Lower bounds from smaller clusters, for a biexciton with hole masses 2 and 1 and electron masses 2 and 1 in a plane

Four point charges move in a continuous plane, with H = Σ pᵢ²/2mᵢ + Σᵢ<ⱼ qᵢqⱼ/rᵢⱼ and ħ = 1. Particles 1 to 4 have charges +1, −1, +1, −1 and masses 2, 2, 1, 1. E is the bottom of the spectrum, at zero total momentum. Labels such as 12 name groups of particles. Bound E by splitting H.

Bounds are rounded outwards (lower ones down, upper ones up). Gaps, and percentages of them, come from the printed numbers.

If H is split into pieces, E is at least the sum of their ground energies. An attraction −g/r with kinetic energy νk²/2, where the momentum k is conjugate to the separation, has the ground energy −2g²/ν. An isolated pair has ν = 1/mᵢ + 1/mⱼ:
attracting pairs | g | ν | energy alone
12 | 1 | 1 | −2
14, 23 | 1 | 1.5 | −4/3
34 | 1 | 2 | −1

Drop the repulsions (13, 24) and divide each particle's kinetic energy equally among its attractions. Rounded down, the pairs get ν₁₂ = 0.5; ν₁₄ = ν₂₃ = 0.75; ν₃₄ = 1, so E ≥ −2[1/0.5 + 2 × 1/0.75 + 1/1] ≥ −11.334. Better, particle 1 gives 0.75 to 12 and 0.25 to 14; 2 gives 0.75 to 12 and 0.25 to 23; 3 gives 0.62 to 23 and 0.38 to 34; 4 gives 0.62 to 14 and 0.38 to 34. Then ν₁₂ = 0.75; ν₁₄ = ν₂₃ = 0.745; ν₃₄ = 0.76, and E ≥ −2[1/0.75 + 2 × 1/0.745 + 1/0.76] ≥ −10.668.

At zero total momentum p₁ can be eliminated, and any combination Σcₙpₙ with cⱼ − cᵢ = 1 (and c₁ = 0) is conjugate to the separation of i and j. A semidefinite program picks
k₁₂ = p₂ + 0.61p₃ + 0.39p₄, ν₁₂ = 0.852
k₁₄ = 0.25p₂ + 0.42p₃ + p₄, ν₁₄ = 1.08
k₂₃ = −0.25p₂ + 0.75p₃ + 0.18p₄, ν₂₃ = 1.08
k₃₄ = −0.1p₂ − 0.55p₃ + 0.45p₄, ν₃₄ = 1.227
To three decimals, Σνk² is 0.999p₂² + 1.486p₃² + 1.493p₄² + 0.996p₂·p₃ + 0.997p₂·p₄ + 0.997p₃·p₄, and twice the kinetic energy is p₂² + 1.5p₃² + 1.5p₄² + p₂·p₃ + p₂·p₄ + p₃·p₄. Unrounded, the latter minus the former is positive semidefinite. So E ≥ −2[1/0.852 + 2 × 1/1.08 + 1/1.227] ≥ −7.682.

A triple can also keep part of a repulsion. Each takes a positive part of the kinetic form, which fixes its three ν (rounded here, with their shares of the isolated values; the rest of each is spent in triples that lack that pair). Its energy is at least inf (hφ)/φ for its Hamiltonian h and any φ > 0 (Barta). Here log φ is a polynomial of 255 terms in compactified distances, and Bernstein expansions verify the infimum. With optimized shares:
124 (and likewise 123): potential −0.5/r₁₂ − 0.72/r₁₄ + 0.69/r₂₄, with ν₁₂ = 0.4913 (49%), ν₁₄ = 0.9085 (61%), ν₂₄ = 0.2828 (19%). Its pair 14 alone would have −1.141, and the triple is above −1.1917.
234 (and likewise 134): potential −0.28/r₂₃ − 0.5/r₃₄ + 0.31/r₂₄, with ν₂₃ = 0.4743 (32%), ν₃₄ = 0.8905 (45%), ν₂₄ = 0.1345 (9.0%). Its pair 34 alone would have −0.5615, and the triple is above −0.6766, by a smaller φ of 71 terms.
So E ≥ −2 × 1.1917 − 2 × 0.6766 ≥ −3.737.

From above, 200 correlated Gaussians give E ≤ −3.140, in ball arithmetic. Relative to that energy:
pieces | E ≥ | gap | seconds
pairs, equal shares | −11.334 | 261% | –
pairs, tuned shares | −10.668 | 240% | –
pairs, mixed momenta | −7.682 | 145% | 0.03
triples | −3.737 | 19% | 170
Thus −3.737 ≤ E ≤ −3.140, from the row for triples. Triples close 87% of the gap that pairs leave.

The rest is uncertified. The triples' own trial energies add up to −3.580, so up to about 26% of their gap comes from bounding them, and the rest from the splitting. With the repulsions dropped, the best triples would give about −7.37. In the Gaussian state the repulsion is 2.26 (13, 24), or 50% of the pairs' gap of 4.542. Each triple's mean in that state exceeds its bound. The last column is the loss, relative to |E|, of the best splitting without that triple and its copies.
triple | mean | excess, over all copies | loss without it
124 (×2) | −1.0511 | 0.2812 | 45%
234 (×2) | −0.5189 | 0.3154 | 22%

The relaxations' optimal ⟨1/r⟩, beside the Gaussian state's:
pairs | coupling | pairs' optimum | triples' optimum | Gaussians
12 | −1 | 4.69 | 3.1 | 3.39
13, 24 | +1 | dropped | 1.0 | 1.13
14, 23 | −1 | 3.70 | 2.1 | 1.66
34 | −1 | 3.26 | 1.9 | 1.83